Spectral gap of a quantum graph with 13 vertices and 18 wires

The wires are AK, BH, FL of length 1; BC, BE, CD, FH, GI, GM, IK, JK of length 2; AJ, DF, DG, EH, IJ of length 3; AB, CE of length 4. The Hamiltonian is −d²/dx², with ψ continuous and outgoing slopes that add up to zero at each vertex, so λ₁ = 0. Bound the gap λ₂. Does deleting a wire raise it or lower it?

Bounds are rounded outwards (lower ones down, upper ones up). Percentages and ratios come from the printed bounds.

Cutting FL or GM disconnects the graph, so rearrangement compares it only with an interval of the same length 42 (Nicaise): λ₂ ≥ π²/1764 ≥ 0.00559.

From above, take ψ linear on each wire, with A = 6, B = −5, C = −5, D = −3, E = −6, F = −6, G = 4, H = −6, I = 7, J = 8, K = 7, L = −6, M = 4.

wire | ℓ | ∫ψ′² | ∫ψ | ∫ψ²
AB | 4 | 121/4 | 2 | 124/3
AJ | 3 | 4/3 | 21 | 148
AK | 1 | 1 | 13/2 | 127/3
BC | 2 | 0 | −10 | 50
BE | 2 | 1/2 | −11 | 182/3
BH | 1 | 1 | −11/2 | 91/3
CD | 2 | 2 | −8 | 98/3
CE | 4 | 1/4 | −22 | 364/3
DF | 3 | 3 | −27/2 | 63
DG | 3 | 49/3 | 3/2 | 13
EH | 3 | 0 | −18 | 108
FH | 2 | 0 | −12 | 72
FL | 1 | 0 | −6 | 36
GI | 2 | 9/2 | 11 | 62
GM | 2 | 0 | 8 | 32
IJ | 3 | 1/3 | 45/2 | 169
IK | 2 | 0 | 14 | 98
JK | 2 | 1/2 | 15 | 338/3
all | 42 | 61 | −9/2 | 3877/3

With its mean removed, λ₂ ≤ 61/(3877/3 − (−9/2)²/42) = 10248/217031 ≤ 0.04722.

On all such functions, ∫ψ′² − 0.045∫ψ² has the diagonal (1.463, 2.115, 1.13, 1.047, 0.9483, 1.743, 1.228, 1.743, 1.228, 1.047, 1.925, 0.985, 0.47) and the off-diagonals −1.0075 for ℓ = 1, −0.515 for ℓ = 2, −0.3558 for ℓ = 3 and −0.28 for ℓ = 4. Of its pivots 1.46, 2.06, 1.00, 0.782, 0.596, 1.57, 1.03, −0.136, 1.09, 0.926, 0.890, 0.192, 0.089, one is negative, so these functions' gap exceeds 0.045. The rest of a general ψ vanishes at the vertices, adds its energy without a cross term, and costs at least π²/16. By Cauchy–Schwarz, 1/λ₂ ≤ 1/0.045 + 16/π², so λ₂ ≥ 0.04194. Dividing the wires into equal elements, the same two arguments give:

length | nodes | lower | upper | width/upper | time
1 | 37 | 0.04550 | 0.04572 | 0.48% | 3 ms
1/2 | 79 | 0.045532 | 0.045586 | 0.12% | 7 ms
1/4 | 163 | 0.045539 | 0.045553 | 0.031% | 20 ms
1/8 | 331 | 0.0455412 | 0.0455446 | 0.0075% | 80 ms

On a wire of length ℓ, a solution of energy k² is fixed by its end values, which allows an exact count. The number of levels below k² is Σ⌊kℓ/π⌋ plus the number of negative Gaussian pivots of the vertex matrix with diagonal Σ cot kℓ and off-diagonals −1/sin kℓ.

Here every kℓ is below π, so only the pivots count.

k | pivots, A to M | count
0.2134 | 6.83, 9.63, 4.66, 3.63, 2.73, 7.31, 4.79, −0.916, 4.96, 4.20, 3.03, 0.671, 0.00081 | 1
0.21341 | 6.83, 9.63, 4.66, 3.63, 2.73, 7.31, 4.79, −0.916, 4.96, 4.20, 3.03, 0.670, −0.00071 | 2

The count alone gives 0.0455395 ≤ λ₂ ≤ 0.0455439, and its lower bound is 8.1 times the first one. The elements' best lower bound is sharper, so in all 0.0455412 ≤ λ₂ ≤ 0.0455439.

Deleting a wire removes both a connection and some length. The same count is repeated for each wire that lies on a loop.

deleted | trial ψ at its vertices | new λ₂ ≥ | new λ₂ ≤ | change of midpoint
AB | 6, −5 | 0.018731 | 0.018732 | −59%
DG | −3, 4 | 0.020459 | 0.020460 | −55%
DF | −3, −6 | 0.042991 | 0.042992 | −5.6%
GI | 4, 7 | 0.022458 | 0.022459 | −51%
AJ | 6, 8 | 0.049634 | 0.049635 | +9.0%
CD | −5, −3 | 0.039625 | 0.039626 | −13%
AK | 6, 7 | 0.042036 | 0.042037 | −7.7%
BE | −5, −6 | 0.045730 | 0.045731 | +0.41%
BH | −5, −6 | 0.043126 | 0.043127 | −5.3%
CE | −5, −6 | 0.050375 | 0.050376 | +11%
IJ | 7, 8 | 0.052175 | 0.052176 | +15%
JK | 8, 7 | 0.049499 | 0.049501 | +8.7%
BC | −5, −5 | 0.046987 | 0.046988 | +3.2%
EH | −6, −6 | 0.049377 | 0.049378 | +8.4%
FH | −6, −6 | 0.047697 | 0.047699 | +4.7%
IK | 7, 7 | 0.049367 | 0.049368 | +8.4%

Among these, the largest rise is 15%, for IJ, and the largest fall is 59%, for AB.